A moment bootstrap for the Hubbard model with correlated hopping on the orthogonal-dimer chain at n = 3/4

Spin-½ electrons move on an infinite one-dimensional lattice with sites A, B, C and D in each cell. Each cell's bonds, with the far end's cell offset in brackets, are of three types:
  α (sides): A–B, A–C, B–D, C–D, with t = 1, κ = 0.6
  β (dimers): B–C, with t = 2, κ = 1.2
  γ (dimers): D–A(1), with t = 2, κ = 1.2
Each site has three bonds.

  H = Σ_bonds [−t T_ij + κ(X_ij + X_ji)] + Σ_sites U d_i,

with T_ij = Σ_σ (c†_iσ c_jσ + h.c.), n_i = n_i↑ + n_i↓, d_i = n_i↑ n_i↓ and X_ij = Σ_σ (c†_iσ c_jσ + h.c.) n_i,−σ. Here U = 4. There are n = 3/4 electrons per site, or 3 per cell, and e is the ground-state energy per site. Which families of operators raise the lower bound on e most?

Bounds on e are rounded outwards (lower ones down, upper ones up). Gaps and percentages come from the rounded bounds.

For any operators O_a, the matrix ⟨O_a† O_b⟩ is positive semidefinite. The expectation values (moments) of a ground state averaged over the symmetries of H obey this. So the least energy of all symmetric moments that do, and that have the given density, is a lower bound, which a sum of squares certifies. Sites are named by position, so B1 is site B of cell 1. The equations of motion
  [c↑(A1), H] = −2 c↑(D0) + 1.2 n↓(D0) c↑(D0) + 4 n↓(A1) c↑(A1) − [c↑(B1) + c↑(C1)] + 0.6 n↓(B1) c↑(B1) + 0.6 n↓(C1) c↑(C1) + 1.2 c†↓(D0) c↓(A1) c↑(A1) + 0.6 n(A1) c↑(D0) − 1.2(S(A1)·σ c(D0))↑ + 0.6 [c†↓(B1) + c†↓(C1)] c↓(A1) c↑(A1) + 0.3 n(A1) [c↑(B1) + c↑(C1)] − 0.6(S(A1)·σ [c(B1) + c(C1)])↑,
  [c↑(B0), H] = −[c↑(A0) + c↑(D0)] + 0.6 n↓(A0) c↑(A0) + 4 n↓(B0) c↑(B0) − 2 c↑(C0) + 1.2 n↓(C0) c↑(C0) + 0.6 n↓(D0) c↑(D0) + 0.6 [c†↓(A0) + c†↓(D0)] c↓(B0) c↑(B0) + 0.3 n(B0) [c↑(A0) + c↑(D0)] − 0.6(S(B0)·σ [c(A0) + c(D0)])↑ + 1.2 c†↓(C0) c↓(B0) c↑(B0) + 0.6 n(B0) c↑(C0) − 1.2(S(B0)·σ c(C0))↑
suggest which O to try, with S_i the spin at i and σ the Pauli matrices.

Positive density matrices on single bonds, kept throughout, give e ≥ −1.4434. At that optimum the amplitudes g = ⟨c†_i↑ c_j↑⟩ around site A have Σg² = 3 × 0.337² ≈ 0.341, above Pauli's limit ⟨n↑⟩(1 − ⟨n↑⟩) = 0.375 × 0.625 ≈ 0.234. Operators are taken from windows: those of radius 0 to 5, counted in bonds, around the site A0 hold 1, 4, 7, 9, 12 and 15 sites. Taking as O every c_i and c†_i in the largest window gives −1.3414. That optimum has Σg² = 2 × 0.2149² + 0.2967² ≈ 0.180. The site is empty, spin up, spin down or doubly occupied with probabilities 0.267, 0.345, 0.345 and 0.043, for which Cauchy–Schwarz allows 0.345(√0.267 + √0.043)² ≈ 0.181. Adding b_iσ = (2n_i,−σ − 1)c_iσ gives −1.1658. With windows of radius 0, 1, 2, 3 and 5 this bound is −1.4434, −1.2665, −1.1905, −1.1716 and −1.1658.

Upper bounds come from trial states. Uncorrelated sites, filled at random so as to minimize just the on-site terms, have energy 0. A Hartree–Fock state (local spins up to 0.37, a net spin of 0.11 per site) gives e ≤ −0.7821. Matrix-product states of bond dimension 16, 40 and 100 give e ≤ −0.9967, −1.0002 and −1.0009. A gap is the distance from a lower bound to −1.0009, relative to the energy 1.0009 gained over the uncorrelated sites.

Each round now tries every remaining family and keeps the best. One-site operators fill the window of radius 2, and the others that of radius 1, which has 4 bonds. Here a pair i, j is a bond; a triple i, j, k is any three connected sites; l is two bonds from i; ñ_i = n_i − 1. Adjoints and all spin components are included. The 3-site ρ is the density matrix of the sites A0 B0 C0, B0 D0 A1 and A0 B0 D0. A ground state also has ⟨[H, O]⟩ = 0, which is tried for number-conserving O of low degree whose equation needs no new moments. Each entry is the rise of the rounded lower bound, in percent of the distance 0.1649 from −1.1658 to the upper bound, and 0 stands for anything under 0.05.
family | new moments at first | round 1 | round 2 | round 3 | round 4 | round 5 | round 6
{n_i, n_i², S_i, c†_i c_j} | 64 | 5.2 | 0 | 0.2 | 0 | 0 | 0
{c_i c_i, c_i c_j} | 23 | 0.8 | 0 | 0 | 0 | 0 | 0
ñ_i c_j | 96 | 18.9 | 4.7 | 2.0 | 1.2 | kept | kept
S_i c_j | 99 | 45.5 | kept | kept | kept | kept | kept
c†_i c_j c_j | 98 | 2.8 | 3.3 | 0.4 | 1.0 | 0.8 | kept
S_i S_j | 6 | 0 | 0 | 0.1 | 0 | 0 | 0
ñ_i ñ_j | 5 | 0 | 0 | 0 | 0 | 0 | 0
{c†_i b_j, b†_i b_j} | 59 | 1.4 | 0 | 0 | 0 | 0 | 0
S_i b_j | 99 | 16.6 | 16.4 | kept | kept | kept | kept
c_i c_j c_k | 26 | 0 | 0 | 0 | 0 | 0 | 0
c†_i c_l | 6 | 0 | 0 | 0 | 0 | 0 | 0
ñ_i c_l | 58 | 0 | 0 | 0 | 0.2 | 0.7 | 0.7
3-site ρ | 163 | 29.7 | 2.7 | 3.0 | kept | kept | kept
⟨[H, O]⟩ = 0 | 0 | no equations | no equations | no equations | 0.6 | 0.8 | 1.0
Once 3-site ρ is in, the gain from ⟨[H, O]⟩ = 0 grows from 0% to 0.6%. Once 3-site ρ is in, the gain from c†_i c_j c_j grows from 0.4% to 1.0%. Most of what 3-site ρ offered in round 1 is also supplied by S_i c_j. Most of what ñ_i c_j offered in round 1 is also supplied by S_i c_j.

In the ladder each row adds to those above it. The last columns are some uncertified means at one optimum. Sums and limits use their unrounded values.
added | moments | largest matrix | seconds for this solve alone | lower bound | gap | T_ij on α | X_ij on α with i on A and D | X_ij on α with i on B and C | T_ij on γ | X_ij on γ | Σg² | its Cauchy–Schwarz limit
bonds only | 30 | 4 | <0.1 | −1.4434 | 44% | 1.348 | 0.424 | 0.424 | 1.348 | 0.424 | 0.341 | 0.201
c_i | 50 | 15 | <0.1 | −1.3414 | 34% | 0.860 | 0.126 | 0.111 | 1.187 | 0.358 | 0.180 | 0.181
b_i | 99 | 30 | <0.1 | −1.1658 | 16% | 0.650 | 0.060 | 0.055 | 0.954 | 0.239 | 0.110 | 0.186
S_i c_j | 198 | 38 | 0.1 | −1.0907 | 9.0% | 0.655 | 0.144 | 0.128 | 0.854 | 0.191 | 0.099 | 0.155
S_i b_j | 299 | 46 | 0.2 | −1.0637 | 6.3% | 0.650 | 0.136 | 0.137 | 0.856 | 0.203 | 0.099 | 0.155
3-site ρ | 418 | 46 | 0.4 | −1.0587 | 5.8% | 0.648 | 0.142 | 0.140 | 0.866 | 0.206 | 0.099 | 0.156
ñ_i c_j | 498 | 54 | 0.5 | −1.0567 | 5.6% | 0.646 | 0.143 | 0.139 | 0.860 | 0.202 | 0.098 | 0.156
c†_i c_j c_j | 582 | 62 | 0.7 | −1.0553 | 5.4% | 0.646 | 0.143 | 0.140 | 0.857 | 0.203 | 0.098 | 0.155
⟨[H, O]⟩ = 0 | 582 | 62 | 0.7 | −1.0537 | 5.3% | 0.652 | 0.151 | 0.142 | 0.863 | 0.197 | 0.100 | 0.159
all the others at once | 798 | 66 | 1 | −1.0525 | 5.2% | 0.652 | 0.151 | 0.142 | 0.857 | 0.194 | 0.099 | 0.159
A spin with three neighbours has Σ_j S_i·S_j ≥ −1.25. In the row 'bonds only', site A holds a spin with probability 0.632, which allows −0.790, yet the sum is −0.861. The later rows respect this to 0.01 at that site.

From the bound −1.0537 after round 6, leaving out c_i costs 0.0850; b_i costs 0.0445; S_i c_j costs 0.0241; S_i b_j costs 0.0129; 3-site ρ costs 0.0028; ñ_i c_j costs 0.0022; c†_i c_j c_j costs 0.0016; ⟨[H, O]⟩ = 0 costs 0.0016.

The gap 0.0516 of the best bound splits among the terms of H by the difference of their uncertified means:
term | coefficient per site | mean in the bound | in the best trial state | part of the gap
d_i on A and D | 2 | 0.0238 | 0.0265 | 0.0054
d_i on B and C | 2 | 0.0272 | 0.0261 | −0.0022
T_ij on α bonds | −1 | 0.6516 | 0.6073 | 0.0443
X_ij on α bonds with i on A and D | 0.6 | 0.1507 | 0.1424 | −0.0050
X_ij on α bonds with i on B and C | 0.6 | 0.1415 | 0.1314 | −0.0061
T_ij on β bonds | −0.5 | 1.0997 | 1.0949 | 0.0024
X_ij on β bonds | 0.6 | 0.3062 | 0.3010 | −0.0031
T_ij on γ bonds | −0.5 | 0.8574 | 0.8573 | 0.0001
X_ij on γ bonds | 0.6 | 0.1942 | 0.2205 | 0.0158

Result: −1.0525 ≤ e ≤ −1.0009, a gap of 5.2%. The best mean-field energy found, −0.7821, is too high by 0.2188 to 0.2704.